Bounds on the magnetization curve of the spin-3/2 Heisenberg antiferromagnet on the doubled tungsten carbide net, J = (1, 1/2)

Spins 3/2 sit on the infinite doubled tungsten carbide net (two copies, or layers, joined site by site). Its 3D cell has four sites (A1 to A4), and A3(−1,0,0) is A3 shifted by (−1,0,0) cells. Each cell's 14 bonds form two symmetry classes:
class 1, J₁ = 1: A1–A3, A1–A3(−1,0,0), A1–A3(0,1,0), A1–A3(0,0,1), A1–A3(−1,0,1), A1–A3(0,1,1), A2–A4, A2–A4(−1,0,0), A2–A4(0,1,0), A2–A4(0,0,1), A2–A4(−1,0,1), A2–A4(0,1,1) (in a layer, making separate nets)
class 2, J₂ = 1/2: A1–A2, A3–A4 (rungs, making dimers)
H = Σ J Sᵢ·Sⱼ − h Σ Sᶻᵢ counts each bond once, with ħ = 1. Bound the ground-state energy per site e at every h ≥ 0, and the field h* at which all spins become polarized.

Decimal bounds and ranges are rounded outwards (lower ends down, upper ends up). Gaps and the trial energy's size come from the rounded bounds.

Let c₁, c₂ be the mean of ⟨S·S⟩ over each class, and m that of ⟨Sᶻ⟩. Then e = 3c₁ + (1/4)c₂ − hm. A piece with total spin T has Tᶻ ≤ T, so any rising line under its levels, plotted against T, is an operator inequality in Tᶻ. Averaged over the piece's symmetry copies, it holds for these means in any state. S₁, S₂, … are a piece's spins as listed, and a sum of spins shares its letter with its quantum number.

The bond A1–A3 has levels −15/4, −11/4, −3/4, 9/4 at T = 0, 1, 2, 3, so c₁ ≥ max[−15/4, 2m − 15/4, 4m − 19/4, 6m − 27/4].
The bond A1–A2 likewise gives c₂ ≥ max[−15/4, 2m − 15/4, 4m − 19/4, 6m − 27/4].
(a) On the complete bipartite graph of 2 + 3 sites {A1, A1(0,0,1), A3(0,0,1), A3(−1,0,1), A3(0,1,1)}, K = S₁+S₂, L = S₃+S₄+S₅ and T = K+L give K·L = (1/2)T(T+1) − (1/2)L(L+1) − (1/2)K(K+1). Its lowest level for each T is −27/2, −33/2, −14, −21/2, −6, −1/2, 6, 27/2 at T = 1/2, 3/2, 5/2, 7/2, 9/2, 11/2, 13/2, 15/2, and Tᶻ averages to 5m. So
  6c₁ ≥ max[−33/2, (25/2)m − 81/4, (35/2)m − 91/4, (45/2)m − 105/4, (55/2)m − 123/4, (65/2)m − 145/4, (75/2)m − 171/4].
(b) On the seven-arm star {A1, A2, A3, A3(−1,0,0), A3(0,1,0), A3(0,0,1), A3(−1,0,1), A3(0,1,1)}, K = S₂+…+S₈ and T = S₁+K give S₁·K = (1/2)T(T+1) − (1/2)K(K+1) − 15/8. Its lowest level for each T is −15/4, −21/4, −27/4, −33/4, −39/4, −45/4, −51/4, −57/4, −63/4, −69/4, −29/4, 15/4, 63/4 at T = 0, 1, 2, 3, 4, 5, 6, 7, 8, 9, 10, 11, 12, and Tᶻ averages to 8m. So
  6c₁ + c₂ ≥ max[−69/4, 80m − 429/4, 88m − 469/4, 96m − 513/4].
(c) On the square {A1, A4, A2, A3} (opposite corners first), K = S₁+S₂, L = S₃+S₄ and T = K+L give K·L = (1/2)T(T+1) − (1/2)L(L+1) − (1/2)K(K+1). Its lowest level for each T is −12, −11, −9, −6, −2, 3, 9 at T = 0, 1, 2, 3, 4, 5, 6, and Tᶻ averages to 4m. So
  2c₁ + 2c₂ ≥ max[−12, 4m − 12, 8m − 13, 12m − 15, 16m − 18, 20m − 22, 24m − 27].

Minimizing e under these, with c₁ ≤ 9/4, c₂ ≤ 9/4 and |m| ≤ 3/2, gives a broken line:
h | optimal c₁, c₂ | optimal m | e ≥
0 to 25/8 | −11/4, −3/4 | 3/10 | −135/16 − (3/10)h
25/8 to 323/48 | −1723/692, −1599/692 | 147/346 | −22275/2768 − (147/346)h
323/48 to 457/48 | −7/3, −13/6 | 1/2 | −181/24 − (1/2)h
457/48 to 189/16 | −7/4, −31/20 | 7/10 | −451/80 − (7/10)h
189/16 to 197/16 | −25/16, −23/16 | 3/4 | −323/64 − (3/4)h
197/16 to 701/48 | −1, −4/5 | 9/10 | −16/5 − (9/10)h
701/48 to 725/48 | −13/24, −11/24 | 1 | −167/96 − h
725/48 to 835/48 | −1/12, 1/12 | 11/10 | −11/48 − (11/10)h
835/48 to 19 | 15/28, 17/28 | 17/14 | 197/112 − (17/14)h
19 to 39/2 | 3/4, 3/4 | 5/4 | 39/16 − (5/4)h
above 39/2 | 9/4, 9/4 | 3/2 | 117/16 − (3/2)h
As e is concave in h, and its slope is at least −3/2, only the corners need proof, each by a positive combination of the inequalities. For example:
  h = 0: e = (3/2)c₁ + (1/4)(6c₁ + c₂) ≥ −33/8 − 69/16 = −135/16
  h = 197/16: e = (11/16)(4c₁ − 15m) + (1/4)(c₁ + c₂ − 8m) ≥ −385/32 − 9/4 = −457/32
  h = 39/2: e = 3(c₁ − 6m) + (1/4)(c₂ − 6m) ≥ −81/4 − 27/16 = −351/16

Trial states give upper bounds. In the cone state the spins have azimuth 0° at A1, 180° at A2, 180° at A3, 0° at A4 in every cell, and one polar angle θ. So e ≤ −(117/16) sin²θ + (117/16) cos²θ − (3/2)h cos θ, which is least at cos θ = (2/39)h, up to 1.
State 1 has A1 and A4 down and the rest up: c₁ = −9/4, c₂ = −9/4 and m = 0, so e ≤ −117/16.
State 2 has all spins up: c₁ = 9/4, c₂ = 9/4 and m = 3/2, so e ≤ 117/16 − (3/2)h.

The pieces are added one at a time below. Gaps are relative to 7.312, the size of the trial energy at h = 0. The last column is what the inequalities allow once e is at most the trial energy, before that is rounded.
h | e ≥ from bonds | with (a) | with (b) | with (c) | e ≤ | gap | m over its saturated value
0 | −12.188 | −9.188 | −8.438 | −8.438 | −7.312 (state 1) | 15% | ≤ 0.35
5 | −12.188 | −10.538 | −10.248 | −10.172 | −8.274 (cone) | 26% | ≤ 0.55
10 | −13.938 | −12.738 | −12.738 | −12.638 | −11.158 (cone) | 20% | 0.18 to 0.74
15 | −17.438 | −16.813 | −16.813 | −16.740 | −15.966 (cone) | 11% | 0.44 to 0.89

Above h = 39/2 the lower bound equals the polarized state's energy, so h* ≤ 39/2 = 19.5. The cone is lower than that state up to h = 39/2. So h* = 39/2 exactly.